O(4) quantum rotors on the body-centred cubic lattice

Each site of the infinite body-centred cubic lattice has a unit vector n with 4 components, whose squared angular momentum L² has levels l(l + 2). A site has 8 neighbours.
H = ½ Σ L_i² − 0.2 Σ_⟨ij⟩ n_i·n_j.
Bound the ground-state energy per site, e.

Bounds are rounded outwards (lower ones down, upper ones up). Gaps come from the printed bounds.

Write the coupling as −0.8n·γn, where the matrix γ has 1/8 on bonds. Then −1 ≤ γ ≤ 1, and dropping L² gives e ≥ −0.8. Next give each bond the share |γ_ij| of its ends' kinetic energy. Its ground state is rotation invariant, and there it is |γ_ij| times the pendulum L² − 1.6 cos θ, with cos θ = n_i·n_j, which is tridiagonal on the zonal harmonics C_l, since cos θ C_l = ((l + 2)C_(l+1) + l C_(l−1))/(2l + 2). Its off-diagonal entries are negative, so putting any positive numbers in place of the C_l bounds it by the least ratio of a row's value to its C_l. Successive ratios C_l/C_(l−1) = 0.128, 0.0654, 0.0423, 1, 1, … give at least −0.2048. The shares add up to ½ per site, so e ≥ −0.1024.

Completing a square gives L_i² ≥ div F_i − F_i² for any tangent field F_i. For a matrix B = b(γ), let F_i be the part of (Bn)_i tangent to the sphere, and s = n_i·(Bn)_i. Then L_i² ≥ 3(B_ii − s) + s² − (Bn)_i², and s² − 3s ≥ −9/4. What is left of H is a quadratic form in unit vectors, which its extreme eigenvalue bounds, so
e ≥ (3/2) tr b − 9/8 − ½ max(b² + 1.6γ),
with the trace taken per site and the maximum over −1 ≤ γ ≤ 1. Closed walks give tr γ² = 8/8² = 1/8, tr γ⁴ = 216/8⁴ and tr γ⁶ = 8000/8⁶, while tr γ = tr γ³ = tr γ⁵ = 0.
b = 1.643 − 0.487γ has tr b = 1.643 and b² + 1.6γ = 2.699449 − 0.000282γ + 0.237169γ² ≤ 2.9369, so e ≥ −0.1290.
b = 1.564 − 0.522γ − 0.121γ² has tr b ≈ 1.54888 and b² + 1.6γ = 2.446096 − 0.032816γ − 0.106004γ² + 0.126324γ³ + 0.014641γ⁴ ≤ 2.4483, so e ≥ −0.0259.
b = 1.547 − 0.517γ − 0.103γ² − 0.037γ³ has tr b ≈ 1.53413 and b² + 1.6γ = 2.393209 + 0.000402γ − 0.051393γ² − 0.007976γ³ + 0.048867γ⁴ + 0.007622γ⁵ + 0.001369γ⁶ ≤ 2.3933, so e ≥ −0.0205.
The spherical model's b = √(2.364 − 1.6γ) has tr b ≥ 1.52574 by Gauss quadrature, so e ≥ −0.0184.

From above, independent rotors with |ψ|² = exp(κ cos θ) have ⟨cos θ⟩ = m(κ) = I₂(κ)/I₁(κ) and energy (3/8)κm − 0.8m². No κ that was tried goes below 0. Let h = 1.6γn. The Jastrow state |ψ|² = exp(½β Σ n·h) has, by parts, the energy ((3/8)β − ½)⟨n·h⟩. Take β = 0.64. Given the neighbours, n·h has the mean |h|m(β|h|). As m(x)/x falls, |h| ≤ 1.6, and ⟨h²⟩ ≥ 0.32 by Griffiths' inequality, ⟨n·h⟩ ≥ 0.2m(1.024) ≥ 0.04910, and e ≤ −0.0127.

The table collects the lower bounds, by the degree of b. Gaps to −0.0127 are relative to the best trial state's |e|, 0.0127.
method | e ≥ | gap | seconds
single bonds | −0.1024 | 706% | –
degree 1 | −0.1290 | 916% | 0.006
degree 2 | −0.0259 | 104% | 0.01
degree 3 | −0.0205 | 61% | 0.008
degree 5 | −0.0186 | 46% | 0.01
degree 8 | −0.0184 | 45% | 0.03
square root | −0.0184 | 45% | 0.1
So −0.0184 ≤ e ≤ −0.0127. Second-order perturbation theory gives −(4 × 0.04)/12 ≈ −0.0133, which isn't excluded. Spin waves give −0.8 + 3/2 × 1.241 ≈ 1.06, above a trial state.

With the coupling scaled, and the better lower bound's gap relative to the size of the upper bound:
factor | e ≥ (bonds) | e ≥ (square root) | e ≤ | state | gap
1/8 | −0.001671 | −0.000279 | −0.000208 | Jastrow | 34%
1/4 | −0.006660 | −0.001116 | −0.000830 | Jastrow | 34%
1/2 | −0.02640 | −0.00449 | −0.00329 | Jastrow | 36%
2 | −0.373 | −0.093 | −0.046 | Jastrow | 102%
4 | −1.188 | −0.603 | −0.409 | product | 47%
16 | −8.11 | −6.48 | −6.17 | product | 5.0%